Lowest level of an undecomino with repulsive and attractive walls

· A B C ·
· D E F ·
G H I J K

In the union of these 11 unit squares, a particle has the energy ∫|∇ψ|² + ∮αψ², so that ∂ψ/∂n + αψ = 0 on the boundary. Here α = −0.5 along the left of G, the bottom of GHIJK and the top of ABC; and α = 1 on every other wall. Bound the lowest eigenvalue λ, in the continuum, and decide its sign. Also bound s = ∫ψ² over the walls with α = −0.5, for the normalized ground state.

Bounds are rounded outwards (lower ones down, upper ones up). Gaps and the bounds on s come from the printed numbers.

A constant ψ gives λ ≤ (1×7 − 0.5×9)/11 = 5/22. Along a straight run of squares, the energy per unit probability is at least the lowest level of an interval with the same length and end coefficients.

direction | runs | length | α at the ends | level ≥
along x | ABC, DEF | 3 | 1, 1 | 0.4340
along x | GHIJK | 5 | −0.5, 1 | −0.2477
along y | ADH, BEI, CFJ | 3 | −0.5, −0.5 | −0.4358
along y | G, K | 1 | −0.5, 1 | 0

No square's two runs are cheaper than H's, so slicing gives λ ≥ −0.6835.

From above, try a piecewise bilinear ψ with these corner values:

 ·  2  4  4  2  ·
 ·  2  3  3  2  ·
10  6  5  4  2  1
20 13  9  6  4  2

Summed over A to K, ∫|∇ψ|² = (16 + 6 + 16 + 58 + 16 + 16 + 624 + 228 + 82 + 48 + 28)/6 = 569/3 and ∫ψ² = (280 + 444 + 280 + 604 + 514 + 280 + 5712 + 2562 + 1336 + 600 + 196)/36 = 3202/9. The integral of ψ² is 2275/3 where α = −0.5 and 298/3 where α = 1. So λ ≤ −1623/6404 ≤ −0.2534.

Hersch's method gives each shared edge its own number p, and adds p∫ψ² over that edge to the energy on one side and −p∫ψ² on the other, which changes nothing in total. Each square then separates into intervals with these Robin coefficients at their ends (α at walls), and λ is at least the lowest square's level. The table gives each interval's two coefficients and its ground state, with rounded constants and coordinates measured within the square, and adds up the exact levels, each rounded down.

square | x ends: ground state | y ends: ground state | level ≥
A | (1, −0.16): cos(0.726x − 0.94) | (−0.24, −0.5): cosh(0.900y − 0.27) | 0.5269 − 0.8098 = −0.2829
B | (0.16, 0.3): cos(0.662x − 0.24) | (−0.15, −0.5): cosh(0.851y − 0.18) | 0.4386 − 0.7250 = −0.2864
C | (−0.3, 1): sin(0.568(1−x) + 0.52) | (−0.02, −0.5): cosh(0.782y − 0.026) | 0.3229 − 0.6120 = −0.2891
D | (1, 0.15): cos(0.960x − 0.81) | (−0.95, 0.24): cosh(1.10(1−y) + 0.22) | 0.9225 − 1.2021 = −0.2796
E | (−0.15, 0.36): cos(0.382x + 0.37) | (−0.47, 0.15): cosh(0.660(1−y) + 0.23) | 0.1457 − 0.4357 = −0.2900
F | (−0.36, 1): sin(0.480(1−x) + 0.45) | (−0.45, 0.02): cosh(0.714(1−y) + 0.028) | 0.2301 − 0.5097 = −0.2796
G | (−0.5, 0.43): cosh(0.540(1−x) + 1.1) | (−0.5, 1): 1 + 1.00(1−y) | −0.2917
H | (−0.43, 0.3): cosh(0.520(1−x) + 0.66) | (−0.5, 0.95): sinh(0.147(1−y) + 0.16) | −0.2706 − 0.0218 = −0.2924
I | (−0.3, 0.4): sinh(0.139(1−x) + 0.36) | (−0.5, 0.47): cosh(0.517(1−y) + 1.5) | −0.0194 − 0.2677 = −0.2871
J | (−0.4, 0.66): sinh(0.0607(1−x) + 0.092) | (−0.5, 0.45): cosh(0.529(1−y) + 1.3) | −0.0037 − 0.2796 = −0.2833
K | (−0.66, 1): sinh(0.537(1−x) + 0.60) | (−0.5, 1): 1 + 1.00(1−y) | −0.2880

Hence λ ≥ −0.2924, set by H. Subdividing tightens this. Each row below uses the optimal p on its grid for the lower bound, and Rayleigh–Ritz with piecewise biquadratic functions for the upper one. The best trial state's kinetic energy is 0.556. Graded parts grow as 1:3:5:… from both ends.

parts per side | numbers p | functions | lower | upper | gap/kinetic energy | time
1 | 14 | 61 | −0.2897 | −0.2794 | 1.9% | 9 ms
2 equal | 72 | 209 | −0.2847 | −0.2807 | 0.72% | 20 ms
4 graded | 320 | 769 | −0.2825 | −0.2812 | 0.23% | 30 ms
8 graded | 1344 | 2945 | −0.28167 | −0.28135 | 0.058% | 0.1 s
16 graded | 5504 | 11521 | −0.281449 | −0.281369 | 0.014% | 0.7 s

The attraction pulls λ below zero, which the bilinear trial state is the first to prove.

If α = −0.5 is changed to β, the old ground state shows that the new level is at most −0.281369 + (β + 0.5)s.

β | lower | upper | hence
−0.75 | −0.99387 | −0.99367 | s ≤ 2.86
−0.55 | −0.39880 | −0.39864 | s ≤ 2.35
−0.45 | −0.17752 | −0.17739 | s ≥ 2.07
−0.25 | 0.12988 | 0.12995 | s ≥ 1.64

The best biquadratic trial state has s = 2.21, with 62.7% along the bottom of GHIJK, 32.6% along the left of G and 4.7% along the top of ABC.